Bounds on the pair-binding energy of a seven-site cluster with 14 bonds in the attractive Hubbard model

The seven sites have one orbital each, and the 14 bonds are 1–2–…–7, 2–6, 2–7, 3–5, 3–6, 3–7, 4–6, 4–7 and 5–7. The Hamiltonian is H = −t Σ hᵢⱼ + U Σ nᵢ↑nᵢ↓, where hᵢⱼ = Σσ (c†ᵢσ cⱼσ + h.c.) hops along a bond. Here t = −1 and U = −4, so energies are in units of |t|.

E(N) is the lowest energy of this finite lattice model with N electrons and any spin. We bound Δ = E(8) + E(6) − 2E(7).

Bounds are rounded outwards (lower ones down, upper ones up, after a tiny safety margin that can shift even round values). Differences and percentages come from the printed numbers.

The one-electron levels are −2, −1 (three times), −0.449, 1 and 4.449, so seven free electrons leave an open shell, with five in the three orbitals at −1.

energy | N = 6 | N = 7 | N = 8 | second difference
free electrons | −8.000 | −9.000 | −10.000 | 0.000
least interaction energy | −12 | −12 | −16 | −4
best determinant found (upper bounds) | −16.367 | −17.967 | −21.476 | −1.909
Lanczos vector (upper bounds) | −16.845 | −18.351 | −22.040 | −2.183

The Lanczos vectors have spins 0, 1/2 and 0. To prove Δ < 0, a lower bound on E(7) must exceed the mean of its neighbours' upper bounds, −19.4425. For each N we minimize ⟨H⟩ over moments for which ⟨A†B⟩ is a positive semidefinite matrix and ⟨A†(Σnᵢ − N)⟩ = 0, averaging over the 12 permutations of the sites that preserve H, and verify the dual solution in interval arithmetic. For N = 7 every multiplet has a member with total Sᶻ = ½, so that is fixed too. At odd N, operators that lead to an impossible sector are set to annihilate the state. Rung 0 draws A and B from 1, cᵢσ, nᵢ, nᵢ↑nᵢ↓, cᵢ↑cᵢ↓ and the spins Sᵢ, and each later rung adds a family, all together with adjoints, spin-rotated images and i ↔ j.

rung | added | most moments | seconds | E(6) ≥ | E(7) ≥ | E(8) ≥ | Δ ≥ | Δ ≤
0 | – | 110 | 0.2 | −20.001 | −21.001 | −26.001 | −9.300 | 3.117
1 | nᵢ↓cᵢ↑ on the 7 sites | 154 | 0.1 | −17.611 | −19.126 | −22.574 | −3.483 | −0.633
2 | c†ⱼ↓cᵢ↑cᵢ↓ on the 14 bonds | 338 | 0.3 | −17.381 | −18.970 | −22.504 | −3.183 | −0.945
3 | nᵢcⱼ↑ on the 14 bonds | 553 | 0.8 | −16.902 | −18.522 | −22.096 | −2.296 | −1.841
4 | c†ᵢσ cⱼσ′ and cᵢσ cⱼσ′ on the 14 bonds | 713 | 1.1 | −16.898 | −18.513 | −22.087 | −2.283 | −1.859
5 | c†ₖ↓cᵢ↑cᵢ↓ on the 5 pairs i, k two bonds apart | 831 | 1.8 | −16.880 | −18.479 | −22.068 | −2.246 | −1.927
6 | nᵢcₖ↑ on the 5 pairs i, k two bonds apart | 915 | 2.1 | −16.872 | −18.460 | −22.062 | −2.232 | −1.965
7 | Sᶻᵢcⱼ↑ + S⁻ᵢcⱼ↓ on the 14 bonds | 1293 | 4.2 | −16.861 | −18.428 | −22.051 | −2.210 | −2.029

Rung 1 is the first to prove Δ < 0, so no chemical potential makes N = 7 the ground state. Moving one electron between two separate copies that hold 7 each lowers their total energy by 2.029 to 2.210. Rung 5 shows that the determinants' −1.909 is too high. The last brackets on the three energies are 0.016, 0.077 and 0.011 wide, which makes that on Δ 0.181 wide, or 8.3% of the trial states' |Δ|.

Rung 7 gives these bounds when it is told less about the sector. With only the mean number fixed, it admits an equal mixture of 6 and 8 electrons, so no list of operators could prove Δ < 0.

rung 7 with | E(6) ≥ | E(7) ≥ | E(8) ≥ | Δ ≥ | Δ ≤
no condition on Sᶻ | −16.861 | −19.446 | −22.051 | −2.210 | 0.007
only ⟨Σnᵢ⟩ = N | −16.861 | −19.475 | −22.052 | −2.211 | 0.065

These are some of the last rung's uncertified moments, with the symmetry-averaged trial states' in brackets.

moment | N = 6 | N = 7 | N = 8
⟨n₁⟩ | 0.083 (0.075) | 0.153 (0.042) | 0.092 (0.076)
⟨n₂⟩ | 0.686 (0.680) | 0.673 (0.456) | 0.615 (0.599)
⟨n₃⟩ | 1.406 (1.431) | 1.454 (1.631) | 1.591 (1.597)
⟨n₄⟩ | 0.507 (0.477) | 0.907 (0.805) | 1.260 (1.266)
Σ⟨nᵢ↑nᵢ↓⟩ | 2.460 (2.454) | 2.613 (2.572) | 3.280 (3.274)

Around other electron numbers, rung 7 gives:

N | E(N) ≥ | E(N) ≤ | Δ ≥ | trial Δ | Δ ≤
3 | −7.509 | −7.483 | – | – | –
4 | −11.444 | −11.432 | 2.273 | 2.509 | 2.533
5 | −13.082 | −12.872 | −2.561 | −2.533 | −2.113
6 | −16.861 | −16.845 | 2.180 | 2.467 | 2.499
7 | −18.428 | −18.351 | −2.210 | −2.183 | −2.029
8 | −22.051 | −22.040 | 2.180 | 2.270 | 2.292
9 | −23.472 | −23.459 | −1.767 | −1.750 | −1.724
10 | −26.634 | −26.628 | 2.466 | 2.480 | 2.492
11 | −27.318 | −27.317 | – | – | –